Bose–Hubbard model on the kagome lattice at filling 2

Each site of the infinite kagome lattice (corner-sharing triangles) holds any number of bosons, n = b†b. A site has 4 neighbours.
H = −Σ_⟨ij⟩ K_ij + Σ u_i, with K_ij = b_i†b_j + h.c. and u = 6n(n − 1).
Bound e, the lowest energy per site at mean density ⟨n⟩ = 2.

Bounds and percentage ranges are rounded outwards (lower ends down, upper ends up). Gaps and other percentages come from the printed numbers.

Anderson's bound writes H as a sum of overlapping cluster Hamiltonians h, each at least its lowest level. A chemical potential handles the density: replacing u by v = u − 12n shifts e by −24. Each h conserves N = Σ n, so small N can be diagonalized (levels at or near the minimum are rounded down, to certified floors). For the tail of large N, h is bounded by a sum of one-site floors, since ±K_ij ≤ n_i + n_j.
A bond has h = −K₁₂ + ¼(v₁ + v₂). On |2, 2⟩, |3, 1⟩, |4, 0⟩ (symmetrized) it is [−6, −2√3, 0; −2√3, −3, −2; 0, −2, 6]. For N = 0…4 the lowest levels are 0, −4, −7, −8.359, −8.3611. For whole n the floor is 1.5n² − 5.5n ≥ 2n − 9 on each end, so h ≥ 2N − 18, which is at least −8 from N = 5 on. So e ≥ 24 + 2 × (−8.3611) ≥ 7.277.

For the star of bonds around a site, let h be 0.6u − 9.38n at the centre, plus the mean of 0.4u − 5.23n − 2K over its 4 neighbours. For N = 0…12 the lowest levels are 0, −9.502, −12.675, −14.721, −16.456, −17.935, −19.139, −20, −20.556, −20.8325, −20.825, −20.513, −19.904, and none is below −19.009 from there to N = 15. For whole n the floor is 3.6n² − 14.98n ≥ 2n − 19.56 on the centre and 0.6n² − 2.4075n ≥ 2n − 8.03 on each of 4 tips, so h ≥ 2N − 51.68, which is at least −19.68 from N = 16 on. The stars add up to H with u replaced by u − 14.61n, so e ≥ 29.22 − 20.8325 ≥ 8.387.

Trial states bound e from above. The best Gutzwiller product of one-site states that was found has probabilities P(0), P(1), … ≈ 0.006, 0.206, 0.584, 0.190, 0.014, <0.001, … with |⟨b⟩| = 1.21. From its unrounded amplitudes, on-site energy 14.8675 and hopping −5.8509 give e ≤ 9.017. Products of clusters of 2 sites, holding 1/4 of the bonds, give 8.971. Those of 3 sites, holding 1/2 of the bonds, give 8.906.

In the table, a cluster's bonds first have equal weights within a class, each with its share of its ends. Then each u, n and bond gets its own weight. The chemical potential is optimized for every entry. Sectors up to the listed N are certified one by one, on symmetric states, which hold the lowest level by Perron–Frobenius. A double star is a bond and every bond that touches it. A star's rim is the bonds among its tips. 'With all neighbours' adds every adjacent site, and all bonds among them. Gaps from the reweighted bounds to 8.906 are relative to T = 5.90, the size of the hopping energy in the cluster product.
clusters | sites | N ≤ | states in the largest sector | e ≥ (equal) | e ≥ (reweighted) | gap | seconds
bonds | 2 | 24 | 13 | 7.277 | 7.277 | 28% | 0.06
triangles | 3 | 9 | 12 | 7.930 | 7.930 | 17% | 0.03
stars | 5 | 18 | 515 | 8.369 | 8.395 | 8.7% | 0.6
stars with their rims | 5 | 18 | 1115 | 8.307 | 8.395 | 8.7% | 0.8
double stars | 7 | 24 | 91308 | 8.484 | 8.523 | 6.5% | 88
bonds with all neighbours | 7 | 24 | 91308 | 8.423 | 8.523 | 6.5% | 74

Once averaged over the lattice's symmetries, a state has the same ⟨n⟩, ⟨u⟩ and ⟨K⟩ throughout each class, and reweighting exploits that. The optimum of the equally weighted double stars has these uncertified averages:
part | averages | its best share of the class's u or K
α: 2 sites of degree 4 | ⟨n⟩ = 2.00, ⟨u⟩ = 14.75 | 0.70
β: 1 site of degree 2 | ⟨n⟩ = 2.00, ⟨u⟩ = 14.56 | 0.11
γ: 4 sites of degree 1 | ⟨n⟩ = 2.00, ⟨u⟩ = 14.29 | 0.19
1 bond α–α | ⟨K⟩ = 2.95 | 0.26
2 bonds α–β | ⟨K⟩ = 3.07 | 0.25
4 bonds α–γ | ⟨K⟩ = 3.07 | 0.49
After reweighting, ⟨u⟩ = 14.62 on sites and ⟨K⟩ = 3.05 on bonds. Leaving the weights of n, of u or of the bonds unoptimized gives 8.497, 8.489 or 8.500. With all weights free, also making equivalent sites agree on every P(n) up to n = 5 adds nothing visible. At the reweighted optimum (8.523) the 7-site cluster has N = 14, and P(n) ≈ 0.005, 0.192, 0.611, 0.182, 0.010, <0.001, … on a site of degree 4, against 0.006, 0.202, 0.591, 0.188, 0.013, <0.001, … in the cluster product. Thus 8.523 ≤ e ≤ 8.906, and the Gutzwiller bound is too high by 1.8% to 8.4% of T.

With the hopping scaled by s, using reweighted stars with their rims:
s | e ≥ | Gutzwiller e ≤ | its largest |⟨b⟩|
1/4 | 11.824 | 12.000 | 0
1/2 | 11.096 | 11.550 | 0.97
3/4 | 9.866 | 10.405 | 1.14
5/4 | 6.803 | 7.501 | 1.25
3/2 | 5.136 | 5.903 | 1.28
2 | 1.658 | 2.543 | 1.31
As e is concave in s, the true hopping energy at s = 1 is at least (1.658 − 8.906)/1 = −7.248 and at most (8.906 − 11.096)/0.5 = −4.38.